Ising model on the honeycomb bilayer, with J₁, J₁′, J₃ and J₄

The infinite honeycomb bilayer consists of the integer points (x, y, z) with z = 0 or 1 and x − y not divisible by 3, with metric R² = x² + xy + y² + z². Each site has a spin σ = ±1, and H = Σ J σᵢσⱼ, counting each pair once, with couplings labelled by symmetry class.

class | R² | example | pairs per site
1 | 1 | (1,0,0) to (0,1,0), Δz = 0 | 3/2
1′ | 1 | (1,0,0) to (1,0,1), Δz = ±1 | 1/2
3 | 3 | (2,0,0) to (0,1,0) | 3
4 | 4 | (0,1,0) to (2,0,1), Δz = ±1 | 3

Bound the ground-state energy per site, E₀, for (J₁, J₁′, J₃, J₄) = (−5, 4, 1, −1), (−3, −1, 2, 1), (3, 2, 1, −1) and (4, 1, 2, 1).

With spatial averages C = ⟨σᵢσⱼ⟩, the energy per site is E = (3/2)J₁C₁ + (1/2)J₁′C₁′ + 3J₃C₃ + 3J₄C₄. An inequality that holds in every state of a small cluster can be averaged over all the cluster's symmetry images. That makes it a linear constraint on these moments in any configuration, periodic or not. Below, a, b, c, … are the values on a cluster's sites, in order, and brackets give the classes of their pairs. Each step adds a constraint that the last optimum violates, and minimizes E again. The steps were picked from a wider search, with the final certificate known.

For (−5, 4, 1, −1), E = −(15/2)C₁ + 2C₁′ + 3C₃ − 3C₄. Term by term, E ≥ −31/2 at the moments (C₁, C₁′, C₃, C₄) = (1, −1, −1, 1).
On the triangle a (1,0,0), b (2,0,0), c (0,1,0) [ab, ac in class 1; bc in 3], ⟨(b+c−a)²⟩ = 3 − 4C₁ + 2C₃ ≥ 1, as the sum is odd, so L₁ = 1 − 2C₁ + C₃ ≥ 0. It was −2 at the last optimum; now linear programming gives E ≥ −19/2 at (1, −1, 1, 1).
On the right triangle a (2,0,0), b (0,1,0), c (0,1,1) [bc in 1′; ab in 3; ac in 4], (b+c−a)² ≥ 1 gives L₂ = 1 + C₁′ − C₃ − C₄ ≥ 0. It was −2; now E ≥ −8 at (0, −1, −1, 1).
On (1,−1,0), (0,1,0), (2,0,1) [ab in 3; ac, bc in 4], (a+b−c)² ≥ 1 gives L₃ = 1 + C₃ − 2C₄ ≥ 0. It was −2; now E ≥ −13/2 at (1/3, −1, −1/3, 1/3).
The certificate is E + 13/2 = (15/4)L₁ + (3/2)L₂ + (3/4)L₃ + (1/2)(1 + C₁′), in which no term is negative. From above, a search of periodic cells suggests σ = −1 only where x − y + 2z ≡ 0, 1, 2 mod 6 (8-site cell). Per cell 4 of 12, 4 of 4, 16 of 24 and 8 of 24 pairs are antiparallel, which matches the optimum, so E₀ = −13/2.
Relative to the ordering energy (a uniformly random configuration’s energy minus this one’s), 13/2, the gap went 138%, 46%, 23%, 0, and dropping one constraint reopens it to 92% (L₁), 46% (L₂) or 23% (L₃). For general couplings the multipliers are −3J₁/4 on L₁, (−J₁ − 4J₃ − 2J₄)/2 on L₂, (J₁ + 4J₃ − 4J₄)/4 on L₃ and (J₁ + J₁′ + 4J₃ + 2J₄)/2 on (1 + C₁′). Varying J₄ alone, the proof holds for −3/2 ≤ J₄ ≤ −1/4. Below −3/2 the structure is beaten by σ = +1 everywhere, with moments (1, 1, 1, 1). Above −1/4 it is beaten by σ = −1 only where z ≡ 0 mod 2 (4-site cell), with moments (1, −1, 1, −1).

For (−3, −1, 2, 1), E = −(9/2)C₁ − (1/2)C₁′ + 6C₃ + 3C₄. With L₁ to L₃, E ≥ −19/2 at (0, 1, −1, −1).
On the sites of L₃, (a+b+c)² ≥ 1 gives L₄ = 1 + C₃ + 2C₄ ≥ 0. It was −2; now E ≥ −13/2 at (0, 1, −1, 0).
On (1,−1,0), (2,0,0), (0,1,0) [all pairs in class 3], (a+b+c)² ≥ 1 gives L₅ = 1 + 3C₃ ≥ 0. It was −2; now E ≥ −5 at (1/3, 1, −1/3, −1/3).
The certificate is E + 5 = (9/4)L₁ + (3/2)L₄ + (3/4)L₅ + (1/2)(1 − C₁′). Take σ = −1 only where x − y ≡ 1, 2 mod 6 (8-site cell). Per cell 4 of 12, 0 of 4, 16 of 24 and 16 of 24 pairs are antiparallel, which matches the optimum, so E₀ = −5.
Relative to the ordering energy, 5, the gap went 90%, 30%, 0, and dropping one constraint reopens it to 60% (L₁), 40% (L₄) or 30% (L₅). The simpler choice of σ = −1 only where z ≡ 0 mod 2 (4-site cell) has moments (1, −1, 1, −1), so the certificate's nonzero terms are L₅ = 4 and 1 − C₁′ = 2, and it lies (3/4)·4 + (1/2)·2 = 4 above the lower bound.

For (3, 2, 1, −1), E = (9/2)C₁ + C₁′ + 3C₃ − 3C₄. With L₁ to L₅, E ≥ −15/2 at (−1, −1, −1/3, 1/3).
On the sites of L₁, (a+b+c)² ≥ 1 gives L₆ = 1 + 2C₁ + C₃ ≥ 0. It was −4/3; now E ≥ −9/2 at (−1/3, −1, −1/3, 1/3).
The certificate is E + 9/2 = (1/2)L₂ + (5/4)L₃ + (9/4)L₆ + (1/2)(1 + C₁′). Take σ = −1 only where x + y + z ≡ 0 mod 2 (8-site cell). Per cell 8 of 12, 4 of 4, 16 of 24 and 8 of 24 pairs are antiparallel, which matches the optimum, so E₀ = −9/2.
Relative to the ordering energy, 9/2, the gap went 67%, 0, and dropping one constraint reopens it to 22% (L₂), 30% (L₃) or 67% (L₆). As C₄ = 1/3 − (1/3)L₂ − (1/3)L₃ + (1/3)(1 + C₁′), any configuration within ε of E₀ has 1/3 − (2/3)ε ≤ C₄ ≤ 1/3 + (2/3)ε.

For (4, 1, 2, 1), E = 6C₁ + (1/2)C₁′ + 6C₃ + 3C₄. With L₁ to L₆, E ≥ −11/2 at (−1/3, −1, −1/3, −1/3).
On the sites of L₂, (a+b+c)² ≥ 1 gives L₇ = 1 + C₁′ + C₃ + C₄ ≥ 0. It was −2/3; now E ≥ −31/6 at (−1/3, −1/3, −1/3, −1/3).
On a (1,−1,0), b (2,0,0), c (0,1,0), d (2,0,1), e (0,1,1) [bd, ce in 1′; ab, ac, bc, de in 3; ad, ae, be, cd in 4], ⟨(a+b+c+d+e)²⟩ = 5 + 4C₁′ + 8C₃ + 8C₄ ≥ 1, so L₈ = 1 + C₁′ + 2C₃ + 2C₄ ≥ 0. It was −2/3; now E ≥ −29/6 at (−1/3, 1/3, −1/3, −1/3).
On a (1,−1,0), b (1,0,0), c (2,0,0), d (0,1,0), e (1,0,1), f (2,0,1), g (0,1,1), add these lines, whose means follow the arrows:
  8(ab + bc + bd) → 24C₁
  3(cf + dg) − 2be → 4C₁′
  8(ac + ad + cd) → 24C₃
  3(af + ag + cg + df) → 12C₄
  3(bf + bg) − 2(ae + ce + de) → 0, in a further class 2, with R² = 2
Over 2⁷ states the least sum is −16, so L₉ = 4 + 6C₁ + C₁′ + 6C₃ + 3C₄ ≥ 0. It was −2/3; now E ≥ −9/2 at (−1/3, 1, −1/3, −1/3).
The certificate is E + 9/2 = (3/4)L₄ + (1/4)L₅ + (3/2)L₆ + (1/2)L₉. Take σ = −1 only where x + y ≡ 0 mod 2 (8-site cell). Per cell 8 of 12, 0 of 4, 16 of 24 and 16 of 24 pairs are antiparallel, which matches the optimum, so E₀ = −9/2.
Relative to the ordering energy, 9/2, the gap went 22%, 15%, 7.4%, 0, and dropping one constraint reopens it to 7.4% (L₉). Dropping just L₄, L₅ or L₆ costs nothing. For general couplings the multipliers are (6J₄ − 3J₁′)/4 on L₄, (4J₃ − J₁ − J₁′ − 2J₄)/4 on L₅, (3J₁ − 6J₁′)/4 on L₆ and J₁′/2 on L₉. Varying J₄ alone, the proof holds for 1/2 ≤ J₄ ≤ 3/2. Below 1/2 the structure is beaten by σ = −1 only where x + y + z ≡ 0 mod 2 (8-site cell), with moments (−1/3, −1, −1/3, 1/3). Above 3/2 it is beaten by σ = −1 only where x − y + z ≡ 0, 1 mod 3 (4-site cell), with moments (−1, −1, 1, −1).

The searches whose results were kept took 0.5 s.